Can H₄³⁺ as a disphenoid hold together at any size?

Nuclei 1,2 (charge 1) are at height z = 0.4a, 0.5a from the z axis, at azimuths 0° and 180°; nuclei 3,4 (charge 1) are at height z = −0.4a, 0.5a from the z axis, at azimuths 90° and 270°. They are held fixed. An electron in ℝ³, at distances r₁, …, r₄ from them, has H = −½Δ − 1/r₁ − 1/r₂ − 1/r₃ − 1/r₄ in atomic units. Does its ground energy E(a), plus the nuclear repulsion, ever fall below hydrogen's −0.5? If the charges are multiplied by t, below which t* does some size fall under the scaled atom's −0.5t²?

Bounds are rounded outwards (lower ones down, upper ones up), with coefficients of −1/a² rounded up and sizes after "up to" rounded down. The gap comes from the printed bounds.

The point group D₂d makes all 4 sites equivalent. The repulsion is u/a with u = 2/1 + 4/1.07, which with exact distances is between 5.74 and 5.75. So H₄³⁺ can be bound only where B = a(−0.5 − E) exceeds u.

Large a. For any vector field F, ‖∇ψ + Fψ‖² ≥ 0 shows that E is above the least value of W = potential + ½div F − ½F². Take F radial, of size Z(1 − r²/(0.5a)²), within 0.5a of each nucleus Z, and zero elsewhere. There the other charges Z′, at distances xa, attract by at most Φ/a + Gr/a², with Φ = Σ Z′/x and G = Σ Z′/(x(x − 0.5)). So W ≥ −Z²/2 − Φ/a − Gr/a² + (Z²r²/2 − 2Zr)/(0.5a)². Minimizing over r leaves −Z²/2 − Φ/a − (2 + 0.25G/Z)²/(0.5a²). Outside, W is harmonic, and it jumps up on leaving a sphere, so it is no lower. With exact distances and Φ and G rounded up, E is above this:
site 1: Φ = 1/1 + 2/1.07 ≈ 2.88 and G = 1/(1×0.5) + 2/(1.07×0.568) ≈ 5.3, giving −0.5 − 2.88/a − 22.2/a².

Small a. E rises with a (Lieb–Simon) from the united atom's −8, so B ≤ u up to a = 5.74/7.5 ≥ 0.76. Birman–Schwinger floors carry that on. They keep 6 shells of Sturmians a site, and overstate the attraction by giving all later shells the next one's strength, 1/7:
E(0.76) ≥ −4.19 covers a ≤ 5.74/3.69, so up to 1.5.
E(1.5) ≥ −2.78 covers a ≤ 5.74/2.28, so up to 2.5.
E(2.5) ≥ −1.94 covers a ≤ 5.74/1.44, so up to 3.9.
E(3.9) ≥ −1.41 covers a ≤ 5.74/0.91, so up to 6.3.
E(6.3) ≥ −1.08 covers a ≤ 5.74/0.58, so up to 9.8.
From 9.8 on, the large-a formula gives B ≤ 5.2 ≤ 5.74. So no size of this H₄³⁺ is bound. With 1, 2, 3 and 4 shells the steps only get to 2, 3.7, 5.5 and 7.2. It takes 5 steps with 6 shells (80 ms) and 5 steps with 8 shells (0.2 s).

Charges times t, at size a/t, have t² times the energy and t³ times the repulsion, so t* = sup B/u. (Below it the cluster beats one atom and bare nuclei, though it may still break up in other ways.) The floors below use 17 shells, or where starred Neumann bracketing with a sphere around each nucleus. Between rows E rises, and a²E lies above its chord, being a minimum of functions linear in a. That gives a ceiling on B throughout the stretch from the row before. The last column, from Gaussians, is uncertified.
a | E ≥ | B ≤ | B ≤, throughout | B ≈
0.5 | −5.117 | 2.31 | 2.56 | 2.31
1 | −3.580 | 3.08 | 3.08 | 3.08
1.5 | −2.769 | 3.41 | 3.41 | 3.40
2 | −2.269 | 3.54 | 3.54 | 3.54
2.5 | −1.930 | 3.58 | 3.58 | 3.57
3 | −1.686 | 3.56 | 3.58 | 3.55
4 | −1.359 | 3.44 | 3.56 | 3.43
5 | −1.156 | 3.28 | 3.44 | 3.27
6 | −1.024 | 3.15 | 3.28 | 3.12
8 | −0.8763 | 3.02 | 3.17 | 2.95
10 | −0.8029 | 3.03 | 3.08 | 2.89
12 | −0.7595 | 3.12 | 3.13 | 2.88
15 | −0.7212 | 3.32 | 3.34 | 2.88
20 | −0.6917 | 3.84 | 3.86 | 2.87
25 | −0.6492* | 3.73 | 3.93 | 2.87
Beyond 25, the large-a formula gives B ≤ 3.77. At a = 2.5 a Sturmian trial function has E ≤ −1.928, so B reaches 3.57. The ceiling 3.93 comes from 20 ≤ a ≤ 25, where B is really about 2.87, so most of the slack there is in the floors. So 3.57/5.75 ≤ t* ≤ 3.93/5.74, or t* is in [0.620, 0.685], a gap of 10% of the lower end.